Weighted clusters for the spin-1/2 XY model on a modulated face-centred cubic lattice, J = (1, 0.5), Δ = 0

Spins 1/2 sit on an infinite face-centred cubic lattice with a periodic pattern of couplings. Its 3D cell has four sites (A1 to A3, B), and A2(1,0,0) is A2 shifted by (1,0,0) cells. Each cell's 24 bonds form two symmetry classes:
class 1, J₁ = 1: A1–A2, A1–A2(1,0,0), A1–A2(0,−1,0), A1–A2(1,−1,0), A1–A3, A1–A3(1,0,0), A1–A3(0,0,−1), A1–A3(1,0,−1), A2–A3, A2–A3(0,1,0), A2–A3(0,0,−1), A2–A3(0,1,−1) (making a connected net)
class 2, J₂ = 0.5: A1–B, A1–B(0,−1,0), A1–B(0,0,−1), A1–B(0,−1,−1), A2–B, A2–B(−1,0,0), A2–B(0,0,−1), A2–B(−1,0,−1), A3–B, A3–B(−1,0,0), A3–B(0,−1,0), A3–B(−1,−1,0) (making a connected net)
H = Σ J (SˣᵢSˣⱼ + SʸᵢSʸⱼ + Δ SᶻᵢSᶻⱼ) counts each bond once, with Δ = 0 and ħ = 1. Bound the ground-state energy per site, e.

Bounds are rounded outwards (lower ones down, upper ones up), and a tiny safety margin can shift even round values. Gaps and percentages come from the printed numbers.

Let t₁, t₂ be the means of ⟨SˣSˣ + SʸSʸ⟩ over each class and z₁, z₂ those of ⟨SᶻSᶻ⟩ over each class. Then e = 3t₁ + 1.5 t₂. One bond splits by its total Sᶻ, with levels −0.5, 0.5, 0 in class 1; −0.25, 0.25, 0 in class 2. Term by term, e ≥ −3 × 0.5 − 3 × 0.25 = −2.2500.

Any state bounds e from above. These repeat a unit along the given cell vectors, perhaps with commuting or disjoint gates on top, so that interval arithmetic can evaluate them on the infinite lattice.
optimized unit | repeated by | e ≤
four unentangled spins | (1,0,0) (0,1,0) (0,0,1) | −0.4062
four spins with 24 commuting gates exp(−iθSᶻSᶻ), one a bond, in local axes | (1,0,0) (0,1,0) (0,0,1) | −0.4363
one 16-site cluster | (1,0,1) (1,0,−1) (0,2,0) | −0.4234
one 16-site cluster joined by four 4-site gates | (1,0,1) (1,0,−1) (0,2,0) | −0.4339

For Anderson's cluster bound, spread one cell's total couplings, 12 for t₁, 6 for t₂, 0 for z₁ and 0 for z₂, over the matching terms in a cluster, to make an operator W. Averaged over its symmetry copies, ⟨W⟩ = 4e in the ground state, so e ≥ λ/4 for its lowest eigenvalue λ. The weights can be tuned, and other terms added with weights that cancel over equivalent places, since neither changes that average. These are six of 50 clusters tried with tuned weights, each the best trade-off of bound and simplicity in its size range, except V, picked as a weaker contrast:
I, a tetrahedron with one of its 24 neighbours: A1, A2, A3, B, A2(0,−1,0)
II, A1 with six of its twelve neighbours: A1, A2(0,−1,0), A3, A3(0,0,−1), A2, B(0,−1,0), B(0,−1,−1)
III, a class-2 square with five of its 26 neighbours: A1, B, A1(0,1,0), B(0,0,−1), A2, A3, A3(0,1,0), A3(0,0,−1), A3(0,1,−1)
IV, a class-2 bond with ten of its 18 neighbours: A1, B, B(0,−1,0), B(0,0,−1), A2, A3, A2(1,0,0), A3(1,0,0), A2(0,−1,0), A3(0,0,−1), A2(1,−1,0), A3(1,0,−1)
V, a class-1 square with eight of its 26 neighbours: A1, A2, A1(−1,0,0), A2(0,−1,0), B, B(−1,0,0), B(0,−1,0), B(0,0,−1), B(−1,−1,0), B(−1,0,−1), B(0,−1,−1), B(−1,−1,−1)
VI, A1 with its twelve neighbours: A1, B, B(0,−1,0), B(0,0,−1), B(0,−1,−1), A2, A3, A2(1,0,0), A2(0,−1,0), A3(1,0,0), A3(0,0,−1), A2(1,−1,0), A3(1,0,−1)

The table has certified lower bounds on e, with the number of free weights in brackets. The gap is from a row's best bound to the best trial state's energy, relative to that energy's magnitude, 0.4363.
cluster | sites | bonds by class | equal weights | tuned weights | added pair terms | added four-site terms | gap | seconds
I | 5 | 5+3 | −0.8087 | −0.6684 (6) | none free | −0.6275 (10) | 44% | 0.1
II | 7 | 8+6 | −0.7235 | −0.5918 (12) | −0.5910 (16) | −0.5495 (109) | 26% | 0.5
III | 9 | 10+10 | −0.6910 | −0.5523 (8) | −0.5516 (10) | −0.5322 (72) | 22% | 2
IV | 12 | 16+15 | −0.6408 | −0.5152 (16) | −0.5144 (26) | not run | 18% | 2
V | 12 | 4+16 | −1.0733 | none free | −1.0702 (4) | −1.0698 (110) | 145% | 7
VI | 13 | 16+20 | −0.6299 | −0.5089 (4) | none free | not run | 17% | 2
On VI, tuned weights close 63% of the gap from −0.6299 and added pair terms none. The 9 sites of III beat the 12 of V by 0.5376.

Number the sites of III from 1 to 9. Each row's terms share its weight evenly.
for | terms | equal weight | mean in a ground state of that W | tuned weight
t₁ | 1–5, 3–5 | 2.4 | 0.188 | 4.27
t₁ | 1–6, 1–8, 3–7, 3–9 | 4.8 | −0.316 | 3.2
t₁ | 5–6, 5–7, 5–8, 5–9 | 4.8 | −0.280 | 4.53
t₂ | 1–2, 1–4, 2–3, 3–4 | 2.4 | −0.239 | 1.53
t₂ | 2–5, 4–5 | 1.2 | −0.210 | 2.66
t₂ | 2–6, 2–7, 4–8, 4–9 | 2.4 | 0.197 | 1.81
z₁ | 1–5, 3–5 | 0 | 0.029 | −0.46
z₁ | 1–6, 1–8, 3–7, 3–9 | 0 | −0.098 | −0.94
z₁ | 5–6, 5–7, 5–8, 5–9 | 0 | −0.066 | 1.4
z₂ | 1–2, 1–4, 2–3, 3–4 | 0 | −0.048 | 0.52
z₂ | 2–5, 4–5 | 0 | −0.023 | 0.08
z₂ | 2–6, 2–7, 4–8, 4–9 | 0 | 0.016 | −0.6
Equal weights let t₁ be −0.316 on 1–6 but 0.188 on the equivalent 1–5. Tuning gives these two terms the weights 0.80 and 2.1, and both means become −0.135 in a mixture of the tuned W's lowest states. For total Sᶻ = 1/2, 3/2, 5/2, 7/2, 9/2, W's lowest levels are −2.2097, −2.2083, −2.1291, −2.0123, 0.0000. With these rounded weights, interval Cholesky factorization proves W ≥ −2.2097, so e ≥ −0.5525. The table's −0.5523 comes from a separate certificate, with the weights tuned to seven decimals.

That optimum still tells apart operators that the lattice makes equivalent. Added terms equalize the set below, the best of up to four tried, using one of the two further free weights.
added terms | mean beforehand | weight
SˣSˣ + SʸSʸ on 1–3 | 0.028 | −0.159
SˣSˣ + SʸSʸ on 6–7, 8–9 | 0.063 | 0.159
The twelve earlier weights are now 4.142, 3.186, 4.672, 1.431, 2.688, 1.881, −0.35, −0.908, 1.258, 0.608, 0.004, −0.612. With this rounding, W ≥ −2.2064, so e ≥ −0.5516, a gain of 0.0009.

The best lower bound is the table's entry for VI with tuned weights, whose certificate isn't printed. So −0.5089 ≤ e ≤ −0.4363, which is 0.0301 to 0.1027 below the unentangled state's −0.4062. Diagonalizing 16 sites with periods (1,1,1) (1,1,−1) (1,−1,1) gives an uncertified −0.4647.
uncertified mean | optimum of cluster VI | best trial state | difference × coefficient in e
t₁ | −0.1270 | −0.1135 | 0.0405
t₂ | −0.0852 | −0.0639 | 0.0320
z₁ | −0.0320 | −0.0152 | 0.0000
z₂ | −0.0183 | −0.0077 | 0.0000
The last column adds up to 0.0725, which differs from cluster VI's gap of 0.0726 owing to rounding.

Retuning cluster IV, without added terms, at other values of Δ gives these bounds, beside its uncertified means:
Δ | e ≥ | t₁ | t₂ | z₁ | z₂
−0.6 | −0.6751 | 0.00 | 0.00 | 0.25 | 0.25
−0.4 | −0.4751 | −0.12 | −0.08 | −0.002 | 0.01
−0.2 | −0.4929 | −0.12 | −0.10 | −0.02 | −0.02
0.2 | −0.5424 | −0.13 | −0.09 | −0.04 | −0.03
0.4 | −0.5739 | −0.13 | −0.08 | −0.04 | −0.03
0.8 | −0.6492 | −0.12 | −0.08 | −0.05 | −0.03
Used as a trial state at another Δ, the original ground state has energy e + (3z₁ + 1.5 z₂)(Δ), which can't be below that row's bound. Since e ≤ −0.4363, Δ = 0.8 gives 3z₁ + 1.5 z₂ ≥ (−0.6492 + 0.4363)/0.8 ≥ −0.267 and Δ = −0.4 gives 3z₁ + 1.5 z₂ ≤ (−0.4751 + 0.4363)/(−0.4) ≤ 0.097.